16 spin-polarized fermions on Haldane's sphere at 2l = 23 with dipolar repulsion

N = 16 spin-polarized fermions share the 24 orbitals of one Landau level on a sphere, a finite shell with l = 23/2. That is one flux quantum below the value 2l = (3/2) N of the conjugate Laughlin ν = 2/3 state. With n_m the number of pairs of angular momentum 2l − m (m odd), and Haldane's pseudopotentials V_m as coefficients,
H = 2.4589 n₁ + 0.3287 n₃ + 0.1543 n₅ + 0.0978 n₇ + 0.0716 n₉ + 0.057 n₁₁ + 0.0481 n₁₃ + 0.0424 n₁₅ + 0.0386 n₁₇ + 0.0362 n₁₉ + 0.0348 n₂₁ + 0.0342 n₂₃.
These are the rounded values for 10/r³ in the n = 0 Landau level, with r the chord in magnetic lengths ℓ and radius √(23/2). There is no neutralizing background. Bound the ground-state energy E.

Bounds are rounded outwards (lower ones down, upper ones up), and the certificate's constant down. Gaps come from the printed numbers, and the shares of the excess are rounded to sum to 100%.

The 12 numbers n_m ≥ 0 sum to 120. Spread evenly over the pair states they give 60.58, the mean energy of all 735,471 states. The occupations 110001111111100001111110 of the L_z orbitals give E ≤ 54.00. An unrestricted determinant (0.1 s) gives E ≤ 52.53. The best vector in 17,575 occupation states (3 s) gives E ≤ 50.40. Gaps to the best upper bound are given as shares of the 10.18 gained below that mean.

Minimizing ⟨H⟩ over mean n_m, under conditions that every state obeys, bounds E from below. The rank-k density multipole has the square G_k = 16 + 2 Σ R_k(m) n_m ≥ 0, where the 6j symbol in R_k(m) = 24(−1)^m{23/2 23/2 23−m; 23/2 23/2 k} makes it a polynomial in x = (23 − m)(24 − m)/287.5 − 1: R₁ = x, R₂ = (1725 x² + 6 x − 575)/1144. The eight holes form h_m = n_m − (1/3) w_m ≥ 0 pairs in a channel of w_m states, so n₁ ≥ 15, n₃ ≥ 41/3, n₅ ≥ 37/3 and so on.
With G₁ alone, the minimum 11.55 has n₇ ≈ 112.90 and n₉ = 220/31, where R₁ ≈ −0.054, −0.270 and G₁ = 0. Dually, with rounded multipliers, every V_m ≥ 0.1043 + 0.1215 R₁, and Σ R_k n_m ≥ −8, so E ≥ 120·0.1043 − 8·0.1215 ≥ 11.54.
With G₁ and G₂ alone, the minimum 17.44 has n₃ ≈ 13.85, n₅ ≈ 77.14 and n₂₃ ≈ 29.01, where R₂ ≈ −0.180, −0.447, 1.000 and G₁ = G₂ = 0. Dually, again with rounded multipliers, every V_m ≥ 0.1884 + 0.4003 R₁ + 0.2460 R₂, so E ≥ 120·0.1884 − 8·0.6463 ≥ 17.43.
With G₁, …, G₃ alone, the minimum 22.60 has n₃ ≈ 58.58, n₅ ≈ 3.78, n₁₃ ≈ 56.69 and n₁₅ ≈ 0.954, where R₃ ≈ −0.453, −0.279, 0.345, 0.079 and G₁ = G₂ = G₃ = 0.
With G₁, …, G₄ alone, the minimum 36.81 has n₁ ≈ 7.46, n₃ ≈ 44.42, n₉ ≈ 17.39, n₁₁ ≈ 39.23 and n₂₃ = 564/49, where R₄ ≈ −0.320, −0.256, 0.141, −0.210, 1.000 and G₁ = G₂ = G₃ = G₄ = 0.
Each row gives the bound, and the multipole that its minimum violates most, both from unrounded n_m.
conditions | E ≥ | gap | worst multipole | time
G_k, k ≤ 1 | 11.55 | 382% | G₂ = −102 | <1 ms
G_k, k ≤ 2 | 17.44 | 324% | G₃ = −98 | <1 ms
G_k, k ≤ 3 | 22.60 | 273% | G₄ = −61 | <1 ms
G_k, k ≤ 4 | 36.81 | 133% | G₁₁ = −50 | <1 ms
G_k, k ≤ 5 | 39.78 | 104% | G₉ = −26 | 1 ms
G_k, k ≤ 6 | 39.78 | 104% | G₉ = −26 | 1 ms
G_k, k ≤ 8 | 39.95 | 103% | G₉ = −33 | 2 ms
G_k, k ≤ 10 | 40.86 | 94% | G₁₁ = −34 | 3 ms
G_k, k ≤ 12 | 41.78 | 85% | G₁₃ = −15 | 3 ms
G_k, k ≤ 16 | 43.11 | 72% | G₂₀ = −2.7 | 5 ms
G_k, k ≤ 20 | 43.20 | 71% | all ≥ 0 | 6 ms
all G_k, holes | 49.94 | 4.5% | all ≥ 0 | 10 ms

A rounded certificate for the full linear program subtracts
0.193 G₁ + 0.128 G₂ + 0.045 G₃ + 0.005 G₇ + 0.007 G₁₃ + 0.018 G₁₄ + 1.838 h₁ + 0.008 h₁₁ + 0.028 h₂₁ + 0.004 h₂₃
from H, leaving the constant 21.34866 and pair energies ≥ 0.23805. So E ≥ 120·0.23805 + 21.34866 ≥ 49.91. The best trial state's excess of 0.49 over that sits, by unrounded values, in G₃ (25%), G₁₄ (17%), G₂ (15%), G₁ (12%), G₇ (10%) and G₁₃ (6%), with the other 15% in smaller terms. The unrounded certificate, which isn't printed, proves the stronger 49.94.

For cubic O, O†O + OO† has no three-body part, so it constrains the n_m too. Its positivity for O = a†a†a† (T1: 30 blocks up to 4×4, 40 ms) leaves the bound as it is. Adding O = a†a†a (T2: 34 blocks up to 12×12, 90 ms) gives 50.21 (gap 1.9%). In all, 50.21 ≤ E ≤ 50.40, with the lower bound from the run with T2, whose own certificate isn't printed.

The mean n_m for m ≤ 19 at each optimum, and the structure factor from all the unrounded n_m (uncertified):
m | x | spread evenly | linear program | + T1, T2 | best trial
1 | 0.76 | 19.57 | 15.00 | 15.00 | 15.00
3 | 0.46 | 17.83 | 16.05 | 18.79 | 20.17
5 | 0.19 | 16.09 | 26.36 | 19.94 | 17.59
7 | −0.05 | 14.35 | 11.72 | 14.41 | 14.45
9 | −0.27 | 12.61 | 10.23 | 11.45 | 12.51
11 | −0.46 | 10.87 | 8.33 | 10.20 | 10.87
13 | −0.62 | 9.13 | 10.07 | 9.52 | 9.29
15 | −0.75 | 7.39 | 11.14 | 8.02 | 7.62
17 | −0.85 | 5.65 | 5.31 | 6.37 | 5.84
19 | −0.93 | 3.91 | 3.79 | 3.88 | 4.01
G_k/16 for k = 1, …, 12, linear program: 0, 0, 0, 0.50, 1.45, 0.32, 0, 0.44, 0.58, 0.90, 0.66, 0.
+ T1, T2: 0.00, 0.02, 0.11, 0.54, 0.94, 0.52, 0.44, 0.45, 0.50, 0.46, 0.36, 0.27.
Best trial: 0.02, 0.04, 0.17, 0.49, 0.73, 0.68, 0.57, 0.47, 0.39, 0.34, 0.29, 0.26.

Adding ⟨H⟩ ≤ 50.4 and extremizing each quantity proves that every ground state has 15.00 ≤ ⟨n₁⟩ ≤ 15.10, 18.45 ≤ ⟨n₃⟩ ≤ 20.89, 3.99 ≤ ⟨G₅⟩ ≤ 20.05 and G₁ ≤ 0.980. As L(L + 1) = 143.75 G₁, its angular momentum is L ≤ 11, out of a possible 64.